Bounds without integrals for a hindered plane rotor

(a) A plane rotor has H = −d²/dθ² + V with V = −cos 2θ − (1/4) cos 3θ, on 2π-periodic functions and in units of its rotational constant. E₀ is its lowest energy. Enclose E₀ between the extremes of local energies.
(b) As in (a), with V = −cos 2θ − cos 3θ.
(c) As in (a), with V = −cos 2θ − 2 cos 3θ.

Bounds are rounded outwards (lower ones down, upper ones up). Gaps and percentages come from the rounded numbers as printed.

(a) The ground state has no node, so work among states even in θ. With c = cos θ ∈ [−1, 1], V = −c³ − 2c² + 3c/4 + 1.

The positive function φ = exp(−∫W dθ) has the local energy U = Hφ/φ = V + W′ − W². Barta's inequality gives E₀ ≥ inf U. If φ has finite energy, its energy is an average of U, so E₀ ≤ sup U too.

With W = ac sin θ, U = a²c⁴ − c³ + (−a² + 2a − 2)c² + 3c/4 + 1 − a, and inf U is largest near a = 0.872. For W = (5c/6) sin θ,
  W′ = 5c²/3 − 5/6 and W² = 25c²/36 − 25c⁴/36
  U = 25c⁴/36 − c³ − 37c²/36 + 3c/4 + 1/6
  U + 5/12 = 25c⁴/36 − c³ − 37c²/36 + 3c/4 + 7/12 = (1 − c)[(c + 2/3)²(133/108 − 25c/36) + 35/972] ≥ 0
so E₀ ≥ −5/12 > −0.42.

The same form can make sup U small instead. For W = (9c/10) sin θ,
  W′ = 9c²/5 − 9/10 and W² = 81c²/100 − 81c⁴/100
  U = 81c⁴/100 − c³ − 101c²/100 + 3c/4 + 1/10
  1/4 − U = −81c⁴/100 + c³ + 101c²/100 − 3c/4 + 3/20 = (c − 1/3)²[(c + 1)(127/100 − 81c/100) + 451/25440] + (5043/42400)(c + 89/369)² ≥ 0
so E₀ ≤ 1/4 = 0.25. Here φ is smooth and bounded.

So −0.42 ≤ E₀ ≤ 0.25, a gap of 60% of the zero-point energy (1.12). Numerically (uncertified) E₀ ≈ −0.127. On the same scale the lower bound misses it by 26%, and the upper by 34%.

(b) With c = cos θ ∈ [−1, 1], V = −4c³ − 2c² + 3c + 1.

With W = ac² sin θ, U = a²c⁶ − a²c⁴ + (3a − 4)c³ − 2c² + (3 − 2a)c + 1, and inf U is largest near a = 1.00. For W = c² sin θ,
  W′ = 3c³ − 2c and W² = c⁴ − c⁶
  U = c⁶ − c⁴ − c³ − 2c² + c + 1
  U + 1 = c⁶ − c⁴ − c³ − 2c² + c + 2 = (c + 1)²(1 − c)[(1 − c)(c² + 1) + 1] ≥ 0
so E₀ ≥ −1.

The same form can make sup U small instead. For W = (3c²/2) sin θ,
  W′ = 9c³/2 − 3c and W² = 9c⁴/4 − 9c⁶/4
  U = 9c⁶/4 − 9c⁴/4 + c³/2 − 2c² + 1
  1 − U = −9c⁶/4 + 9c⁴/4 − c³/2 + 2c² = (9/4)c⁴(c + 1)(1 − c) + c²(2 − c/2) ≥ 0
so E₀ ≤ 1. Here φ is smooth and bounded.

With W = (bc² + ac) sin θ, U = b²c⁶ + 2abc⁵ + (a² − b²)c⁴ + (−2ab + 3b − 4)c³ + (−a² + 2a − 2)c² + (3 − 2b)c + 1 − a, and inf U is largest near a = 0.818 and b = 0.931. For W = (9c²/10 + 4c/5) sin θ,
  W′ = 27c³/10 + 8c²/5 − 9c/5 − 4/5 and W² = −81c⁶/100 − 36c⁵/25 + 17c⁴/100 + 36c³/25 + 16c²/25
  U = 81c⁶/100 + 36c⁵/25 − 17c⁴/100 − 137c³/50 − 26c²/25 + 6c/5 + 1/5
  U + 11/25 = (c + 2/3)²[(81/100)(c² + 2c/9 − 1)² + (1 − c)(187/300 − 57c/100) + 7/8550] + (196/4275)(c − 5/21)² ≥ 0
so E₀ ≥ −11/25 = −0.44.

The same form can make sup U small instead. For W = (c² + 11c/10) sin θ,
  W′ = 3c³ + 11c²/5 − 2c − 11/10 and W² = −c⁶ − 11c⁵/5 − 21c⁴/100 + 11c³/5 + 121c²/100
  U = c⁶ + 11c⁵/5 + 21c⁴/100 − 16c³/5 − 101c²/100 + c − 1/10
  1/10 − U = (c + 1)(1 − c)[(c − 1/5)²[(c + 13/10)² + 27/100] + (1/4)(c − 16/25)² + 12/625] ≥ 0
so E₀ ≤ 1/10 = 0.1. Here φ is smooth and bounded.

So −0.44 ≤ E₀ ≤ 0.10, a gap of 30% of the zero-point energy (1.80). Numerically (uncertified) E₀ ≈ −0.201. On the same scale the lower bounds −1.00 and −0.44 miss it by 44% and 13%, and the upper bounds 1.00 and 0.10 by 67% and 17%.

(c) With c = cos θ ∈ [−1, 1], V = −8c³ − 2c² + 6c + 1.

With W = ac² sin θ, U = a²c⁶ − a²c⁴ + (3a − 8)c³ − 2c² + (6 − 2a)c + 1, and inf U is largest near a = 1.70. For W = (5c²/3) sin θ,
  W′ = 5c³ − 10c/3 and W² = 25c⁴/9 − 25c⁶/9
  U = 25c⁶/9 − 25c⁴/9 − 3c³ − 2c² + 8c/3 + 1
  U + 4/3 = 25c⁶/9 − 25c⁴/9 − 3c³ − 2c² + 8c/3 + 7/3 = (1 − c)[(c + 4/5)²[(1 − c)[(25/9)(c + 1/5)² + 17/9] + 77/90] + (1/2)(c + 1)² + 13/2250] ≥ 0
so E₀ ≥ −4/3 > −1.34.

The same form can make sup U small instead. For W = 3c² sin θ,
  W′ = 9c³ − 6c and W² = 9c⁴ − 9c⁶
  U = 9c⁶ − 9c⁴ + c³ − 2c² + 1
  1 − U = −9c⁶ + 9c⁴ − c³ + 2c² = c²(1 − c)[9c²(c + 1) + 1] + c² ≥ 0
so E₀ ≤ 1. Here φ is smooth and bounded.

With W = (bc² + ac) sin θ, U = b²c⁶ + 2abc⁵ + (a² − b²)c⁴ + (−2ab + 3b − 8)c³ + (−a² + 2a − 2)c² + (6 − 2b)c + 1 − a, and inf U is largest near a = 0.809 and b = 1.90. For W = (7c²/4 + 3c/4) sin θ,
  W′ = 21c³/4 + 3c²/2 − 7c/2 − 3/4 and W² = −49c⁶/16 − 21c⁵/8 + 5c⁴/2 + 21c³/8 + 9c²/16
  U = 49c⁶/16 + 21c⁵/8 − 5c⁴/2 − 43c³/8 − 17c²/16 + 5c/2 + 1/4
  U + 2639/2916 = (c + 2/3)²[(49/16)(c² − 5c/21 − 3/5)² + (1141/720)(c − 470/489)² + 18953/586800] + 37c²/432 ≥ 0
so E₀ ≥ −2639/2916 > −0.91.

The same form can make sup U small instead. For W = (2c² + 5c/4) sin θ,
  W′ = 6c³ + 5c²/2 − 4c − 5/4 and W² = −4c⁶ − 5c⁵ + 39c⁴/16 + 5c³ + 25c²/16
  U = 4c⁶ + 5c⁵ − 39c⁴/16 − 7c³ − 17c²/16 + 2c − 1/4
  1/4 − U = (c + 1)(1 − c)[(c − 1/4)²[4(c + 7/8)² + 7/4] + (51/256 − c/32)] ≥ 0
so E₀ ≤ 1/4 = 0.25. Here φ is smooth and bounded.

So −0.91 ≤ E₀ ≤ 0.25, a gap of 45% of the zero-point energy (2.57). Numerically (uncertified) E₀ ≈ −0.427. On the same scale the lower bounds −1.34 and −0.91 miss it by 36% and 19%, and the upper bounds 1.00 and 0.25 by 56% and 26%.